Completing the square for Li₂H₃⁸⁺ as a piece of the body-centred cubic lattice

Nuclei 1–5, of charges 1, 3, 1, 3, 1, are fixed at (0,1,0), (1,0,1), (2,1,0), (3,2,1) and (4,1,0), in units of 0.5/√3. An electron in ℝ³, at distances r₁, …, r₅ from them, has H = −½Δ − 1/r₁ − 3/r₂ − 1/r₃ − 3/r₄ − 1/r₅ in atomic units. We bound its ground energy E from below by an inequality that holds point by point.

Bounds are rounded outwards (lower ones down, upper ones up), and the proved floor on W also leaves a small margin. Gaps, and the percentages of them closed, come from the printed numbers.

For any real vector field F, ‖∇ψ + Fψ‖² ≥ 0 shows that E is at least the infimum of W = V + ½div F − ½|F|², V being H's potential. With unit vectors uᵢ pointing away from the nuclei, div uᵢ = 2/rᵢ. So F = u₁ + 3u₂ + u₃ + 3u₄ + u₅ cancels V exactly, but reaches |F| = 9 far away and proves only E ≥ −40.5.

The point group C₂ makes the sites within {1,5} and {2,4} equivalent. The distances are
site | to 1 | to 2 | to 3 | to 4 | to 5
1 | 0 | 0.5 | 0.577 | 0.957 | 1.15
2 | 0.5 | 0 | 0.5 | 0.816 | 0.957
3 | 0.577 | 0.5 | 0 | 0.5 | 0.577

Keep those cusps but let F = Σ fᵢuᵢ weaken with tᵢ = rᵢ/(rᵢ + 0.6). Then V + ½div F = Σ [(fᵢ − Zᵢ)/rᵢ + ½uᵢ·∇fᵢ], Zᵢ being the charges. Tuning the coefficients, and then searching among round ones nearby, gives
f₁ = 1 − 0.5t₁ − 4.5t₁² − t₁t₂ + 0.5t₁t₃ − t₁t₄ + 0.5t₁t₅,
f₂ = 3 − 4.5t₂ − 5t₂² + 1.5t₂t₁ + 3t₂t₃ + 4.5t₂t₄ + 0.5t₂t₅,
f₃ = 1 − 3.5t₃ − 0.5t₃² + 2.5t₃(t₁+t₅) + 3.5t₃(t₂+t₄),
and the others by symmetry. Far away every t is 1, so Σ fᵢ = 2×(−5) + 2×3 + 9 = 5 and W = −12.5. At some nearer points, in floating point, with W from the two rounded columns before it:
point | all tᵢ | all fᵢ | V + ½div F | ½F² | W
centroid | 0.50 0.42 0.16 0.42 0.50 | −0.61 1.62 1.30 1.62 −0.61 | −14.607 | 0.021 | −14.628
midway 1–2 | 0.29 0.29 0.44 0.59 0.63 | 0.36 2.64 1.74 0.83 −1.44 | −10.255 | 3.187 | −13.442
midway 2–3 | 0.44 0.29 0.29 0.51 0.56 | −0.28 2.46 1.49 1.06 −0.91 | −13.561 | 0.669 | −14.230
midway 1–3 | 0.32 0.40 0.32 0.54 0.59 | 0.20 2.06 1.63 1.18 −1.23 | −11.743 | 3.016 | −14.759
midway 2–4 | 0.52 0.40 0.32 0.40 0.52 | −0.67 1.91 1.57 1.91 −0.67 | −13.657 | 0.475 | −14.132
At a nucleus W stays finite, but can depend on the direction of approach: −12.45 ± 1.26 at 1, −12.75 ± 1.98 at 2 and −14.55 ± 0.19 at 3. The lowest value that a search finds is −15.017, at the distances 0.61, 0.12, 0.52, 0.78, 0.91 from the nuclei. Points prove nothing between them, so interval arithmetic covers space, up to symmetry, with about 200000 boxes, and proves W ≥ −15.03 in all of them and beyond. Hence E ≥ −15.03.

W is concave in the coefficients, so tuning them is a convex problem. The proved floors below come from unrounded coefficients, tuned with a penalty on their size and a margin far away to spare boxes; the last column is the optimum without those, on sample points and uncertified. If ten million boxes give no proof, the penalty is raised, and the table counts only the last try. Gaps are measured from the top of −14.389 ≤ E ≤ −14.362, which 11 Sturmian shells give in 1.5 s.
terms in fᵢ | coefficients | E ≥ | gap/(−E) | boxes | time | optimum
tᵢ | 3 | −22.7 | 58% | 5000 | 0.3 s | −22.5
up to tᵢ² | 6 | −18.6 | 30% | 30000 | 0.3 s | −18.4
up to tᵢ⁴ | 12 | −16.9 | 18% | 200000 | 0.6 s | −16.8
up to tᵢ², tᵢtⱼ | 16 | −14.76 | 2.8% | 2000000 | 6.6 s | −14.73
up to tᵢ³, tᵢtⱼ | 19 | −14.75 | 2.7% | 1000000 | 5.3 s | −14.72
up to tᵢ⁴, tᵢtⱼ, tᵢ²tⱼ, tᵢtⱼ² | 42 | −14.53 | 1.2% | 7000000 | 21 s | −14.51

From the optimum −18.4, two more powers of tᵢ close 40% of the gap, and the products tᵢtⱼ instead close 91%. Leaving out one product and its symmetric partners lowers the optimum −14.73 to −15.18 for t₂t₄ (0.816 apart), −15.10 for t₂t₃ (0.5 apart), −14.86 for t₁t₃ (0.577 apart) and −14.84 for t₁t₅ (1.15 apart), but widens the fourth row's optimal gap by under a fifth for t₁t₂ (0.5 apart) or t₁t₄ (0.957 apart).